11 repelling beads joined by 10 springs into a tree

Classical beads a to k move in three dimensions. Each of the springs ab, bc, bi, bj, bk, cd, ce, cf, cg, ch has the energy r²/2, and each of the 55 pairs of beads adds 1/r³, r being their distance. Springs can cross. Enclose the lowest energy E₀.

Bounds are rounded outwards (lower ones down, upper ones up), the best c down, and energies in other dimensions up. Unless stated otherwise, gaps come from the printed bounds, and shares of the gap are rounded so that they add up.

For any w > 0, 1/r³ ≥ m(w) − wr²/2 with m = (5/2)(w/3)^(3/5), and equality at w = 3/r⁵. Giving each pair a weight w leaves Σ m(w) plus a quadratic form in the positions, with the matrix Ω = L − L(w), where L is the springs' graph Laplacian and L(w) that of the weights. So Ω ⪰ 0 proves E₀ ≥ Σ m(w).

Equal weights. The degrees are 1, 5, 6, 1, 1, 1, 1, 1, 1, 1, 1, and det(λ − L) = λ(λ − 1)⁷(λ³ − 13λ² + 43λ − 11). Its lowest nonzero root, 0.2788, must cover the eigenvalue 11w of L(w), so w = 0.02534 (rounded down) and E₀ ≥ 7.83.

Paths. There are 10, 25, 20 pairs at graph distances D = 1, 2, 3. Try w = c/D⁵. By Cauchy–Schwarz a pair's r² is at most D times the sum of r² along a shortest path, so it loads each spring there by c/D⁴, shared equally among such paths. The loads, divided by c, are
bc: 1 + 9/16 + 20/81 = 1.8094
cd ce cf cg ch: 1 + 5/16 + 4/81 = 1.3619
ab bi bj bk: 1 + 4/16 + 5/81 = 1.3117
Loads up to 1 keep Ω ⪰ 0, so c ≈ 0.5527. The unrounded c gives m ≈ 0.9060, 0.1133, 0.0336 and E₀ ≥ 12.56. Testing Ω directly allows c = 0.7015, for 14.49.

Free weights. E is convex in the Gram matrix of the beads, so its minimum in 10 dimensions is easy to find, and its unrounded distances give the best w, here rounded down.
pairs | D | r | w | m | r in 3D
ab bi bj bk | 1 | 1.374 | 0.612 | 0.9632 | 1.39
bc | 1 | 1.605 | 0.281 | 0.6038 | 1.67
cd ce cf cg ch | 1 | 1.396 | 0.566 | 0.9191 | 1.40–1.43
ac ci cj ck | 2 | 2.468 | 0.0327 | 0.1661 | 2.55
ai aj ak ij ik jk | 2 | 2.086 | 0.076 | 0.2755 | 1.82–2.57
bd be bf bg bh | 2 | 2.413 | 0.0366 | 0.1777 | 2.31–3.10
de df dg dh ef eg eh fg fh gh | 2 | 2.112 | 0.0713 | 0.2652 | 1.88–2.79
ad ae af ag ah di dj dk ei ej ek fi fj fk gi gj gk hi hj hk | 3 | 3.122 | 0.0101 | 0.0821 | 2.59–3.86
Ω has the diagonal 0.077, 2.088, 2.758, 0.072, 0.072, 0.072, 0.072, 0.072, 0.077, 0.077, 0.077, and exact elimination finds only the positive pivots 0.08, 0.128, 0.344, 0.0004, 0.0004, 0.0004, 0.0004, 0.0003, 0.0005, 0.0004. So E₀ ≥ 16.55. Weights of 14 digits (<0.01 s) give 16.55, and with the best of 150 descents in 3D,
16.55 ≤ E₀ ≤ 17.06.

Relative to the upper bound, the gap is 54% with equal weights, 26% with paths, 15% with the best c and 3.0% with free weights. The relaxed optimum spans 8 dimensions (numerically), with Σx² = 15.4, 2.23, 2.23, 2.23, 2.23, 2.17, 2.17, 2.17 along its principal axes. The trial has Σx² = 18.0, 7.18, 7.18. Of the gap, from unrounded values, under 0.1% is the quadratic form Ω, and the tangents lose over 99.9%, led by the rows of de (35.9%), ai (27.6%) and ad (27.3%). The best energies found in 1D (35.78) and in 2D (19.13) obey the same bound.